Adsorbed layer on the checkerboard lattice, with V₁, V₂, V₂′ and Y

The infinite checkerboard lattice consists of the integer points (x, y) with x + y odd, with metric R² = x² + y². Only symmetries that also keep the grid of points with x and y both even count. Each site has an occupation n = 0 or 1, and H = Σ V nᵢnⱼ + Σ Y nᵢnⱼnₖnₗ, counting each pair once, with couplings labelled by symmetry class. The particles model adatoms on the bridge sites of an fcc(100) face, ignoring any lower symmetry of the substrate. Y acts on every image of the square (1,0), (0,1), (2,1), (1,2) (1/2 per site).

class | R² | example | pairs per site
1 | 2 | (1,0) to (0,1) | 2
2 | 4 | (−1,0) to (1,0) | 1
2′ | 4 | (0,1) to (2,1) | 1

Bound the least energy per site E₀ at each coverage θ from 0 to 1, for (V₁, V₂, V₂′, Y) = (3, 1, 1, −1), (10, 4, 10, 1), (8, 3, 1, −3), (6, −6, 6, 1), (4, 1, −1, 1), (5, 1, −3, 1), (4, 4, −1, −1), (4, −2, 1, −1) and (10, −2, −7, 3).

With spatial averages θ = ⟨n⟩, P = ⟨nᵢnⱼ⟩ and U = ⟨nᵢnⱼnₖnₗ⟩, the energy per site is E = 2V₁P₁ + V₂P₂ + V₂′P₂′ + (1/2)YU. An inequality that holds in every state of a small cluster can be averaged over all the cluster's symmetry images. That makes it a linear constraint on these moments in any configuration, periodic or not. Below, a, b, c, … are the values on a cluster's sites, in order, and brackets give the classes of their pairs. Coexisting domains of two structures attain the chord between their points (θ, E). Kanamori's method proves a chord to be E₀ by writing E minus the chord as a sum of nonnegative terms.

For (3, 1, 1, −1), E = 6P₁ + P₂ + P₂′ − (1/2)U. A search of periodic cells suggests these structures, with moments (θ, P₁, P₂, P₂′, U):
I: the empty lattice; (0, 0, 0, 0, 0); E = 0
II: particles only at (0,1), with periods (2,2), (2,−2) (4-site √2×√2 cell); (1/4, 0, 0, 0, 0); E = 0
III: particles only where x ≡ 1 mod 2 (2-site cell); (1/2, 0, 1/2, 1/2, 0); E = 1
IV: vacancies only at (0,1), with periods (2,2), (2,−2) (4-site √2×√2 cell); (3/4, 1/2, 1/2, 1/2, 0); E = 4
V: the full lattice; (1, 1, 1, 1, 1); E = 15/2

On the square a (1,0), b (0,1), c (2,1), d (1,2), add these lines, whose means follow the arrows:
  ab + ac + bd + cd → 4P₁
  −4abcd → −4U
Over 2⁴ states the least sum is 0, so L₁ = P₁ − U ≥ 0.
Chord I–II is exact, as E = (1/2)L₁ + (11/2)P₁ + P₂ + P₂′ ≥ 0.
On the square a (1,0), b (0,1), c (2,1), d (1,2) [ab, ac, bd, cd in class 1; ad, bc in 2′], the integer N = a+b+c+d has ⟨N⟩ = 4θ and ⟨N²⟩ = 4θ + 8P₁ + 4P₂′, so (N−1)(N−2) ≥ 0 gives L₂ = 1 − 4θ + 4P₁ + 2P₂′ ≥ 0.
On the square a (0,−1), b (−1,0), c (1,0), d (0,1) [ab, ac, bd, cd in 1; ad, bc in 2], N = a+b+c+d has ⟨N⟩ = 4θ and ⟨N²⟩ = 4θ + 8P₁ + 4P₂, so (N−1)(N−2) ≥ 0 gives L₃ = 1 − 4θ + 4P₁ + 2P₂ ≥ 0.
Chord II–III is exact, as E − (4θ − 1) = (1/2)L₁ + (1/2)L₂ + (1/2)L₃ + (3/2)P₁ ≥ 0.
On (1,0), (0,1) [in class 1], L₄ = ⟨(1−a)(1−b)⟩ = 1 − 2θ + P₁ ≥ 0.
On the sites of L₃, N = a+b+c+d has ⟨N⟩ = 4θ and ⟨N²⟩ = 4θ + 8P₁ + 4P₂, so (N−2)(N−3) ≥ 0 gives L₅ = 3 − 8θ + 4P₁ + 2P₂ ≥ 0.
On the square a (1,0), b (0,1), c (2,1), d (1,2) [ab, ac, bd, cd in 1; ad, bc in 2′; abcd in U], L₆ = ⟨a(1−b)(1−c)(1−d) + (1−a)(1−c)(1−d) + (1−a)(1−b)(1−d) + (1−a)(1−b)(1−c)⟩ = 3 − 8θ + 4P₁ + 2P₂′ − U ≥ 0.
Chord III–IV is exact, as E − (12θ − 5) = 2L₄ + (1/2)L₅ + (1/2)L₆ ≥ 0.
On (−1,0), (1,0) [in class 2], L₇ = ⟨(1−a)(1−b)⟩ = 1 − 2θ + P₂ ≥ 0.
Chord IV–V is exact, as E − (14θ − 13/2) = 4L₄ + (1/2)L₆ + L₇ ≥ 0.

So at chemical potential μ the ground state has θ = 1/4 for 0 < μ < 4, θ = 1/2 for 4 < μ < 12 and θ = 3/4 for 12 < μ < 14. A linear program at fixed θ also bounds E₀, starting from the range that the one-site moment leaves each term alone (Fréchet's inequalities). The table gives its bound at the θ of II, III and IV as larger clusters are admitted, and the worst gap there, relative to the 31/32 by which III beats a random arrangement with the same θ, which has E = 63/32.

θ | 1/4 | 1/2 | 3/4 | gap
each term alone (Fréchet) | −1/8 | −1/4 | 29/8 | 129%
plus L on ≤ 4 sites | 0 | 1 | 4 | 0

For (10, 4, 10, 1), E = 20P₁ + 4P₂ + 10P₂′ + (1/2)U. The candidates are:
I: θ = 0, E = 0
II: θ = 1/4, E = 0
VI: particles only where x − y ≡ 1 mod 4 (4-site √2×√2 cell); (1/2, 1/4, 0, 0, 0); E = 5
IV: θ = 3/4, E = 17
V: θ = 1, E = 69/2

Chord I–II is exact, as E = 20P₁ + 4P₂ + 10P₂′ + (1/2)U ≥ 0.
Chord II–VI is exact, as E − (20θ − 5) = 5L₂ + 4P₂ + (1/2)U ≥ 0.
Chord VI–IV is exact, as E − (48θ − 19) = 5L₆ + 4L₇ + (11/2)U ≥ 0.
On (0,1), (2,1) [in class 2′], L₈ = ⟨(1−a)(1−b)⟩ = 1 − 2θ + P₂′ ≥ 0.
On the sites of L₁, add:
  2(a + b + c + d) → 8θ
  −(ab + ac + bd + cd) → −4P₁
  −4(ad + bc) → −8P₂′
  4abcd → 4U
Over 2⁴ states the least sum is 0, so L₉ = 2θ − P₁ − 2P₂′ + U ≥ 0.
Chord IV–V is exact, as E − (70θ − 71/2) = (41/2)L₄ + 4L₇ + 11L₈ + (1/2)L₉ ≥ 0.
So θ = 1/4 for 0 < μ < 20, θ = 1/2 for 20 < μ < 48 and θ = 3/4 for 48 < μ < 70.

For (8, 3, 1, −3), E = 16P₁ + 3P₂ + P₂′ − (3/2)U. The candidates are:
I: θ = 0, E = 0
II: θ = 1/4, E = 0
III: θ = 1/2, E = 2
VII: vacancies only where y ≡ 1 mod 4 (4-site cell); (3/4, 1/2, 1/2, 3/4, 1/2); E = 19/2
V: θ = 1, E = 37/2

Chord I–II is exact, as E = (3/2)L₁ + (29/2)P₁ + 3P₂ + P₂′ ≥ 0.
Chord II–III is exact, as E − (8θ − 2) = (3/2)L₁ + (1/2)L₂ + (3/2)L₃ + (13/2)P₁ ≥ 0.
Chord III–VII is exact, as E − (30θ − 13) = L₁ + 7L₄ + (3/2)L₅ + (1/2)L₆ ≥ 0.
Chord VII–V is exact, as E − (36θ − 35/2) = L₁ + 13L₄ + (1/2)L₆ + 3L₇ ≥ 0.
So θ = 1/4 for 0 < μ < 8, θ = 1/2 for 8 < μ < 30 and θ = 3/4 for 30 < μ < 36.

For (6, −6, 6, 1), E = 12P₁ − 6P₂ + 6P₂′ + (1/2)U. The candidates are:
I: θ = 0, E = 0
VIII: particles only where y ≡ 0 mod 4 (4-site cell); (1/4, 0, 1/4, 0, 0); E = −3/2
III: θ = 1/2, E = 0
IX: vacancies only where y ≡ 0 mod 4 (4-site cell); (3/4, 1/2, 3/4, 1/2, 0); E = 9/2
V: θ = 1, E = 25/2

On the sites of L₇, L₁₀ = ⟨b(1−a)⟩ = θ − P₂ ≥ 0.
Chord I–VIII is exact, as E + 6θ = 6L₁₀ + 12P₁ + 6P₂′ + (1/2)U ≥ 0.
Chord VIII–III is exact, as E − (6θ − 3) = 3L₂ + 6L₁₀ + (1/2)U ≥ 0.
Chord III–IX is exact, as E − (18θ − 9) = 3L₆ + 6L₁₀ + (7/2)U ≥ 0.
Chord IX–V is exact, as E − (32θ − 39/2) = (25/2)L₄ + 7L₈ + (1/2)L₉ + 6L₁₀ ≥ 0.
So θ = 1/4 for −6 < μ < 6, θ = 1/2 for 6 < μ < 18 and θ = 3/4 for 18 < μ < 32.

For (4, 1, −1, 1), E = 8P₁ + P₂ − P₂′ + (1/2)U. The candidates are:
I: θ = 0, E = 0
X: particles only where y ≡ 1 mod 4 (4-site cell); (1/4, 0, 0, 1/4, 0); E = −1/4
III: θ = 1/2, E = 0
IV: θ = 3/4, E = 4
V: θ = 1, E = 17/2

Chord I–X is exact, as E + θ = (1/2)L₉ + (17/2)P₁ + P₂ ≥ 0.
Chord X–III is exact, as E − (θ − 1/2) = (1/2)L₃ + (1/2)L₉ + (13/2)P₁ ≥ 0.
Chord III–IV is exact, as E − (16θ − 8) = (13/2)L₄ + (1/2)L₅ + (1/2)L₉ ≥ 0.
Chord IV–V is exact, as E − (18θ − 19/2) = (17/2)L₄ + L₇ + (1/2)L₉ ≥ 0.
So θ = 1/4 for −1 < μ < 1, θ = 1/2 for 1 < μ < 16 and θ = 3/4 for 16 < μ < 18.

For (5, 1, −3, 1), E = 10P₁ + P₂ − 3P₂′ + (1/2)U. The candidates are:
I: θ = 0, E = 0
X: θ = 1/4, E = −3/4
III: θ = 1/2, E = −1
VII: θ = 3/4, E = 7/2
V: θ = 1, E = 17/2

Chord I–X is exact, as E + 3θ = L₁ + (3/2)L₉ + (21/2)P₁ + P₂ ≥ 0.
Chord X–III is exact, as E − (−θ − 1/2) = L₁ + (1/2)L₃ + (3/2)L₉ + (17/2)P₁ ≥ 0.
Chord III–VII is exact, as E − (18θ − 10) = L₁ + (17/2)L₄ + (1/2)L₅ + (3/2)L₉ ≥ 0.
Chord VII–V is exact, as E − (20θ − 23/2) = L₁ + (21/2)L₄ + L₇ + (3/2)L₉ ≥ 0.
So θ = 1/4 for −3 < μ < −1, θ = 1/2 for −1 < μ < 18 and θ = 3/4 for 18 < μ < 20.

For (4, 4, −1, −1), E = 8P₁ + 4P₂ − P₂′ − (1/2)U. The candidates are:
I: θ = 0, E = 0
X: θ = 1/4, E = −1/4
XI: particles only at (1,0), (0,1), (2,1), (1,2), with periods (4,0), (0,4) (8-site 2×2 cell); (1/2, 1/4, 0, 1/2, 1/4); E = 11/8
VII: θ = 3/4, E = 5
V: θ = 1, E = 21/2

Chord I–X is exact, as E + θ = L₁ + (1/2)L₉ + (15/2)P₁ + 4P₂ ≥ 0.
Chord X–XI is exact, as E − ((13/2)θ − 15/8) = L₁ + (15/8)L₃ + (1/2)L₉ + (1/4)P₂ ≥ 0.
Chord XI–VII is exact, as E − ((29/2)θ − 47/8) = L₁ + (15/8)L₅ + (1/4)L₇ + (1/2)L₉ ≥ 0.
Chord VII–V is exact, as E − (22θ − 23/2) = L₁ + (15/2)L₄ + 4L₇ + (1/2)L₉ ≥ 0.
So θ = 1/4 for −1 < μ < 13/2, θ = 1/2 for 13/2 < μ < 29/2 and θ = 3/4 for 29/2 < μ < 22. At θ = 1/2 the linear program's bound, with Fréchet's inequalities always kept, drops from 11/8 to 5/4 without L₁. No other single L matters there.

For (4, −2, 1, −1), E = 8P₁ − 2P₂ + P₂′ − (1/2)U. The candidates are:
I: θ = 0, E = 0
VIII: θ = 1/4, E = −1/2
III: θ = 1/2, E = −1/2
V: θ = 1, E = 13/2

Chord I–VIII is exact, as E + 2θ = (1/2)L₁ + 2L₁₀ + (15/2)P₁ + P₂′ ≥ 0.
Chord VIII–III is exact, as E + 1/2 = (1/2)L₁ + (1/2)L₂ + 2L₁₀ + (11/2)P₁ ≥ 0.
Chord III–V is exact, as E − (14θ − 15/2) = 6L₄ + (1/2)L₆ + 2L₁₀ ≥ 0.
So θ = 1/4 for −2 < μ < 0 and θ = 1/2 for 0 < μ < 14.

For (10, −2, −7, 3), E = 20P₁ − 2P₂ − 7P₂′ + (3/2)U. The candidates are:
I: θ = 0, E = 0
III: θ = 1/2, E = −9/2
V: θ = 1, E = 25/2

Chord I–III is exact, as E + 9θ = 2L₁ + (7/2)L₉ + 2L₁₀ + (43/2)P₁ ≥ 0.
Chord III–V is exact, as E − (34θ − 43/2) = 2L₁ + (43/2)L₄ + (7/2)L₉ + 2L₁₀ ≥ 0.
So θ = 1/2 for −9 < μ < 34.

The searches whose results were kept took 0.3 s.